A lower bound worked in full for the cyanomethyl anion (H₂CCN⁻), (4e, 4o)

The model geometry is Cs, with these bond lengths in Å: C1–C2 1.39; C2–N 1.19; C1–H1, C1–H2 1.09. Angles: C1–C2–N 180°, H1–C1–C2 119°, H1–C1–H2 116°. H is the Coulomb Hamiltonian of 4 electrons in the 4 natural orbitals of a ¹A′ CASSCF/cc-pVDZ solution, with 9 inner orbitals (8 a′, 1 a″) kept full.

Orbitals (Cs labels; main atomic weights):
1 (a′): π(C2–N); N 2p 67%, C2 2p 27%
2 (a″): π(C2–N); N 2p 55%, C2 2p 44%
3 (a″): π*(C2–N); C2 2p 51%, N 2p 45%
4 (a′): π*(C1–C2, C2–N); C2 2p 51%, N 2p 32%

With E_pq = Σ_σ a†_pσ a_qσ, and leaving out the constant energy of the nuclei and inner orbitals, H = Σ h_pq E_pq + ½ Σ (pq|rs)(E_pq E_rs − δ_qr E_ps). The integrals below, rounded to whole millihartrees (mEh), define this finite model, whose lower bounds say nothing about the continuum. Those not related to them by permutation symmetry are zero.
h₁₁ = −1647, h₂₂ = −1659, h₃₃ = −1279, h₄₄ = −1138, h₁₄ = 219, h₂₃ = 195
(11|11) = 534, (22|22) = 518, (33|33) = 565, (44|44) = 530, (11|22) = 478, (11|33) = 489, (11|44) = 508, (22|33) = 526, (22|44) = 471, (33|44) = 503
(12|12) = 21, (13|13) = 15, (14|14) = 145, (23|23) = 156, (24|24) = 14, (34|34) = 21
(11|14) = −99, (11|23) = −76, (12|13) = −7, (12|24) = −3, (12|34) = 18, (13|24) = 14, (13|34) = −5, (14|22) = −58, (14|23) = 120, (14|33) = −63, (14|44) = −59, (22|23) = −52, (23|33) = −51, (23|44) = −37, (24|34) = −1

Enclose its lowest singlet energy E by a trial state and a certificate short enough to check.

Energy bounds are rounded outwards (lower ones down, upper ones up), and floors on eigenvalues and the certificate's constant are rounded down. Gaps come from the printed energies.

The determinant Φ with occupations |2200⟩ has E₀ = 2h₁₁ + 2h₂₂ + (11|11) + (22|22) + 4(11|22) − 2(12|12) = −3690. These orthogonal functions have its spin:
E₃₂E₄₁Φ, with squared norm 4 and coupling to Φ −2(13|24) + 4(14|23) = 452
E₃₂²Φ/2, with coupling to Φ (23|23) = 156, lies −2h₂₂ + 2h₃₃ − (22|22) + (33|33) − 4(11|22) + 4(11|33) + 2(12|12) − 2(13|13) = 863 above it
E₄₁²Φ/2, with coupling to Φ (14|14) = 145
E₃₁²E₄₂²Φ/4, with coupling to Φ 0
On Φ and these, H − E₀ has the lower triangle [0; 452, 4830; 156, 444, 863; 145, 444, 0, 1000; 0, 452, 145, 156, 1921]. The coefficients 1, −0.07, −0.14, −0.11, 0.03 give E ≤ −3690 − 73.0553/1.0522 ≤ −3759.43. Full CI, which is numerically exact, gives E ≤ −3761.352, so the correlation energy E₀ − E is 71.352 mEh.

On 4 electrons, H is a sum over pairs of K = (h + h′)/3 + v, where h and h′ act on the pair's two electrons and v is their repulsion. A singlet has on average 3 singlet and 3 triplet pairs. Each costs at least K's lowest eigenvalue for its spin (the D condition). The normalized pair 11 has 2×(−1647)/3 + 534 = −564.0, and 12 has (−1647 − 1659)/3 + 478 ± 21. Here are K's blocks, as rounded lower triangles, each with a floor on its eigenvalues that was proved by exact elimination.
Singlet 11, 14, 22, 23, 33, 44: [−564.0; −36.8, −275.3; 21.0, −4.2, −588.0; −9.9, 32.0, 18.4, −297.3; 15.0, −7.1, 156.0, 19.8, −287.7; 145.0, 19.8, 14.0, −1.4, 21.0, −228.7] ≥ −658.3
Singlet 12, 13, 24, 34: [−603.0; −18.0, −471.3; 12.0, 138.0, −447.3; 134.0, 5.0, 27.0, −281.7] ≥ −656.0
Triplet 12, 13, 24, 34: [−645.0; −4.0, −501.3; −18.0, −102.0, −475.3; −106.0, −15.0, 29.0, −323.7] ≥ −678.5
Triplet 14, 23: [−565.3; 4.0, −609.3] ≥ −609.7
So E ≥ −3×658.3 − 3×678.5 = −4010.4, a gap of 349% of the correlation energy.

Holes give the Q condition. The full shell has the Fock elements F₁₁ = −1647 + 534 + 2×478 − 21 + 2×489 − 15 + 2×508 − 145 = 1656, F₂₂ = −1659 + 518 + 2×478 − 21 + 2×526 − 156 + 2×471 − 14 = 1618, F₃₃ = −1279 + 565 + 2×489 − 15 + 2×526 − 156 + 2×503 − 21 = 2130, F₄₄ = −1138 + 530 + 2×508 − 145 + 2×471 − 14 + 2×503 − 21 = 2176, F₁₄ = −173 and F₂₃ = −126, and the energy tr(h + F) = 1857. Its 4 holes have −F for h and the same repulsion, and form 3 singlet and 3 triplet pairs.
Singlet 11, 14, 22, 23, 33, 44: [−570.0; −58.5, −624.3; 21.0, −4.2, −560.7; −9.9, 32.0, −14.1, −567.3; 15.0, −7.1, 156.0, −12.7, −855.0; 145.0, −1.9, 14.0, −1.4, 21.0, −920.7] ≥ −976.5
Singlet 12, 13, 24, 34: [−592.3; −41.0, −758.0; −3.3, 138.0, −779.7; 134.0, −10.3, 4.0, −911.3] ≥ −960.3
Triplet 12, 13, 24, 34: [−634.3; −27.0, −788.0; −2.7, −102.0, −807.7; −106.0, 0.3, 6.0, −953.3] ≥ −985.7
Triplet 14, 23: [−914.3; 4.0, −879.3] ≥ −914.8
So E ≥ 1857 − 3×976.5 − 3×985.7 = −4029.6, a gap of 376%.

Subtracting squares first does better. Let γ_pq = ⟨E_pq⟩ and Γ_pq,rs = Σ_στ ⟨a†_pσ a†_qτ a_sτ a_rσ⟩ = Γ_qp,sr = Γ_rs,pq in a real state, so that ⟨H⟩ = Σ h_pq γ_pq + ½ Σ (pr|qs) Γ_pq,rs. ‖B‖² is ⟨B†B⟩ summed over any spin components, and P†_pq = a†_p↑a†_q↓ + a†_q↑a†_p↓ (one term if p = q).
s₁ = ‖E₂₃ + 0.95E₁₄ + 0.29E₃₂ + 0.27E₄₁‖² = 0.0729γ₁₁ + 0.0841γ₂₂ + γ₃₃ + 0.9025γ₄₄ + 0.9754Γ₁₄,₄₁ + 1.0841Γ₂₃,₃₂ + 0.513Γ₁₁,₄₄ + 1.091Γ₁₂,₄₃ + 2.0566Γ₁₃,₄₂ + 0.58Γ₂₂,₃₃
s₂ = ‖E₂₄ − 0.85E₃₄ − 0.67E₂₁‖² = 0.4489γ₁₁ + 1.7225γ₄₄ − 1.34γ₁₄ + 0.4489Γ₁₂,₂₁ + Γ₂₄,₄₂ + 0.7225Γ₃₄,₄₃ − 1.34Γ₁₂,₂₄ + 1.139Γ₁₃,₂₄ − 1.7Γ₂₄,₄₃
s₃ = ‖P†₂₂ + 0.32P†₁₁ + 0.17P†₃₃ + 0.07P†₄₄‖² = 1.1362 − 0.1024γ₁₁ − γ₂₂ − 0.0289γ₃₃ − 0.0049γ₄₄ + 0.0512Γ₁₁,₁₁ + 0.5Γ₂₂,₂₂ + 0.01445Γ₃₃,₃₃ + 0.00245Γ₄₄,₄₄ + 0.32Γ₁₁,₂₂ + 0.0544Γ₁₁,₃₃ + 0.0224Γ₁₁,₄₄ + 0.17Γ₂₂,₃₃ + 0.07Γ₂₂,₄₄ + 0.0119Γ₃₃,₄₄
s₄ = ‖P†₁₁ − 0.28P†₁₄ + 0.1P†₄₄ − 0.04P†₂₃‖² = 1.17 − 1.0784γ₁₁ − 0.0016γ₂₂ − 0.0016γ₃₃ − 0.0884γ₄₄ + 0.616γ₁₄ + 0.5Γ₁₁,₁₁ + 0.0784Γ₁₄,₁₄ + 0.0784Γ₁₄,₄₁ + 0.0016Γ₂₃,₂₃ + 0.0016Γ₂₃,₃₂ + 0.005Γ₄₄,₄₄ − 0.56Γ₁₁,₁₄ − 0.08Γ₁₁,₂₃ + 0.1Γ₁₁,₄₄ + 0.0224Γ₁₄,₂₃ + 0.0224Γ₁₄,₃₂ − 0.056Γ₁₄,₄₄ − 0.008Γ₂₃,₄₄
s₅ = ‖E₂₄ + 0.76E₂₁ + 0.57E₃₄‖² = 0.5776γ₁₁ + 1.3249γ₄₄ + 1.52γ₁₄ + 0.5776Γ₁₂,₂₁ + Γ₂₄,₄₂ + 0.3249Γ₃₄,₄₃ + 1.52Γ₁₂,₂₄ + 0.8664Γ₁₃,₂₄ + 1.14Γ₂₄,₄₃
s₆ = ‖P†₁₂ − 0.52P†₁₃ + 0.13P†₃₄‖² = 2.5746 − 1.2704γ₁₁ − γ₂₂ − 0.2873γ₃₃ − 0.0169γ₄₄ + 0.1352γ₁₄ + 1.04γ₂₃ + Γ₁₂,₁₂ + Γ₁₂,₂₁ + 0.2704Γ₁₃,₁₃ + 0.2704Γ₁₃,₃₁ + 0.0169Γ₃₄,₃₄ + 0.0169Γ₃₄,₄₃ − 1.04Γ₁₂,₁₃ − 1.04Γ₁₂,₃₁ + 0.26Γ₁₂,₃₄ + 0.26Γ₁₂,₄₃ − 0.1352Γ₁₃,₃₄ − 0.1352Γ₁₃,₄₃
s₇ = ‖E₁₃ + 0.34E₁₂‖² = 0.1156γ₂₂ + γ₃₃ + 0.68γ₂₃ + 0.1156Γ₁₂,₂₁ + Γ₁₃,₃₁ + 0.68Γ₁₂,₃₁
s₈ = ‖E₁₄ − 0.95E₂₃ − 0.01E₄₁‖² = 0.0001γ₁₁ + 0.9025γ₃₃ + γ₄₄ + 1.0001Γ₁₄,₄₁ + 0.9025Γ₂₃,₃₂ − 0.02Γ₁₁,₄₄ + 0.019Γ₁₂,₄₃ − 1.9Γ₁₃,₄₂
s₉ = ‖P†₁₁ − 0.33P†₂₂ + 0.13P†₄₄ − 0.01P†₃₃‖² = 1.1259 − γ₁₁ − 0.1089γ₂₂ − 0.0001γ₃₃ − 0.0169γ₄₄ + 0.5Γ₁₁,₁₁ + 0.05445Γ₂₂,₂₂ + 0.00005Γ₃₃,₃₃ + 0.00845Γ₄₄,₄₄ − 0.33Γ₁₁,₂₂ − 0.01Γ₁₁,₃₃ + 0.13Γ₁₁,₄₄ + 0.0033Γ₂₂,₃₃ − 0.0429Γ₂₂,₄₄ − 0.0013Γ₃₃,₄₄

In ⟨H⟩ − 193s₁ − 36s₂ − 116s₃ − 130s₄ − 25.1s₅ − 49s₆ − 54.4s₇ − 48.8s₈ − 56s₉, these coefficients change:
constant: −1.1362×116 − 1.17×130 − 2.5746×49 − 1.1259×56 ≥ −473.11
γ₁₁: −1647 − 0.0729×193 − 0.4489×36 + 0.1024×116 + 1.0784×130 − 0.5776×25.1 + 1.2704×49 − 0.0001×48.8 + 56 ≈ −1421.41
γ₂₂: −1659 − 0.0841×193 + 116 + 0.0016×130 + 49 − 0.1156×54.4 + 0.1089×56 ≈ −1510.21
γ₃₃: −1279 − 193 + 0.0289×116 + 0.0016×130 + 0.2873×49 − 54.4 − 0.9025×48.8 + 0.0001×56 ≈ −1552.8
γ₄₄: −1138 − 0.9025×193 − 1.7225×36 + 0.0049×116 + 0.0884×130 − 1.3249×25.1 + 0.0169×49 − 48.8 + 0.0169×56 ≈ −1442.41
γ₁₄: 438 + 1.34×36 − 0.616×130 − 1.52×25.1 − 0.1352×49 ≈ 361.38
γ₂₃: 390 − 1.04×49 − 0.68×54.4 ≈ 302.05
Γ₁₁,₁₁: 267 − 0.0512×116 − 0.5×130 − 0.5×56 ≈ 168.06
Γ₁₂,₁₂: 478 − 49 = 429
Γ₁₂,₂₁: 21 − 0.4489×36 − 0.5776×25.1 − 49 − 0.1156×54.4 ≈ −64.95
Γ₁₃,₁₃: 489 − 0.2704×49 ≈ 475.75
Γ₁₃,₃₁: 15 − 0.2704×49 − 54.4 ≈ −52.65
Γ₁₄,₁₄: 508 − 0.0784×130 ≈ 497.81
Γ₁₄,₄₁: 145 − 0.9754×193 − 0.0784×130 − 1.0001×48.8 ≈ −102.25
Γ₂₂,₂₂: 259 − 0.5×116 − 0.05445×56 ≈ 197.95
Γ₂₃,₂₃: 526 − 0.0016×130 ≈ 525.79
Γ₂₃,₃₂: 156 − 1.0841×193 − 0.0016×130 − 0.9025×48.8 ≈ −97.48
Γ₂₄,₄₂: 14 − 36 − 25.1 = −47.1
Γ₃₃,₃₃: 282.5 − 0.01445×116 − 0.00005×56 ≈ 280.82
Γ₃₄,₃₄: 503 − 0.0169×49 ≈ 502.17
Γ₃₄,₄₃: 21 − 0.7225×36 − 0.3249×25.1 − 0.0169×49 ≈ −13.99
Γ₄₄,₄₄: 265 − 0.00245×116 − 0.005×130 − 0.00845×56 ≈ 263.59
Γ₁₁,₁₄: −198 + 0.56×130 = −125.2
Γ₁₁,₂₂: 21 − 0.32×116 + 0.33×56 = 2.36
Γ₁₁,₂₃: −14 + 0.08×130 = −3.6
Γ₁₁,₃₃: 15 − 0.0544×116 + 0.01×56 ≈ 9.25
Γ₁₁,₄₄: 145 − 0.513×193 − 0.0224×116 − 0.1×130 + 0.02×48.8 − 0.13×56 ≈ 24.09
Γ₁₂,₁₃: −152 + 1.04×49 = −101.04
Γ₁₂,₂₄: −6 + 1.34×36 − 1.52×25.1 ≈ 4.09
Γ₁₂,₃₁: −14 + 1.04×49 − 0.68×54.4 ≈ −0.03
Γ₁₂,₃₄: 28 − 0.26×49 = 15.26
Γ₁₂,₄₃: 240 − 1.091×193 − 0.26×49 − 0.019×48.8 ≈ 15.77
Γ₁₃,₂₄: 36 − 1.139×36 − 0.8664×25.1 ≈ −26.75
Γ₁₃,₃₄: −10 + 0.1352×49 ≈ −3.38
Γ₁₃,₄₂: 240 − 2.0566×193 + 1.9×48.8 ≈ −64.2
Γ₁₃,₄₃: −126 + 0.1352×49 ≈ −119.38
Γ₁₄,₂₃: 36 − 0.0224×130 ≈ 33.09
Γ₁₄,₃₂: 28 − 0.0224×130 ≈ 25.09
Γ₁₄,₄₄: −118 + 0.056×130 = −110.72
Γ₂₂,₃₃: 156 − 0.58×193 − 0.17×116 − 0.0033×56 ≈ 24.16
Γ₂₂,₄₄: 14 − 0.07×116 + 0.0429×56 ≈ 8.28
Γ₂₃,₄₄: −2 + 0.008×130 = −0.96
Γ₂₄,₄₃: −2 + 1.7×36 − 1.14×25.1 ≈ 30.59
Γ₃₃,₄₄: 21 − 0.0119×116 + 0.0013×56 ≈ 19.69
Sharing each, unrounded, among its equal moments gives new integrals, and a new K.
Singlet 11, 14, 22, 23, 33, 44: [−611.49; −3.35, −559.05; 2.36, −4.24, −610.91; −2.55, 29.09, −2.35, −592.69; 9.25, −7.07, 24.16, −0.93, −473.56; 24.09, 6.89, 8.28, −0.68, 19.69, −434.42] ≥ −615.45
Singlet 12, 13, 24, 34: [−613.16; −0.19, −568.30; 4.27, −45.48, −560.31; 15.51, −1.14, 28.63, −510.22] ≥ −615.45
Triplet 12, 13, 24, 34: [−483.26; −0.16, −463.00; −0.19, 18.73, −466.11; −0.25, −2.23, −1.95, −482.24] ≥ −483.37
Triplet 14, 23: [−354.55; 4.00, −397.73] ≥ −398.10
So E ≥ −473.11 − 3×615.45 − 3×483.37 = −3769.57, a gap of 12%, and with the short trial state −3769.57 ≤ E ≤ −3759.43.

What each square buys, with the weights optimized afresh each time:
square | E ≥ with those up to it | E ≥ with all but it
s₁ | −3842.7 | −3978
s₂ | −3841.7 | −3783.7
s₃ | −3820.8 | −3809.1
s₄ | −3816.7 | −3804.4
s₅ | −3798.5 | −3790.1
s₆ | −3785.2 | −3798.3
s₇ | −3780.2 | −3784.8
s₈ | −3777.1 | −3778.3
s₉ | −3769.1 | −3777.1

A semidefinite program over all squares of aa, a†a† and a†a (DQG) certifies −3763.47 (a gap of 3.0%, in 0.04 s). Adding T1 and T2′, the sums of two squares of cubic operators whose three-electron terms cancel, gives −3761.882 (a gap of 0.74%, in 0.1 s).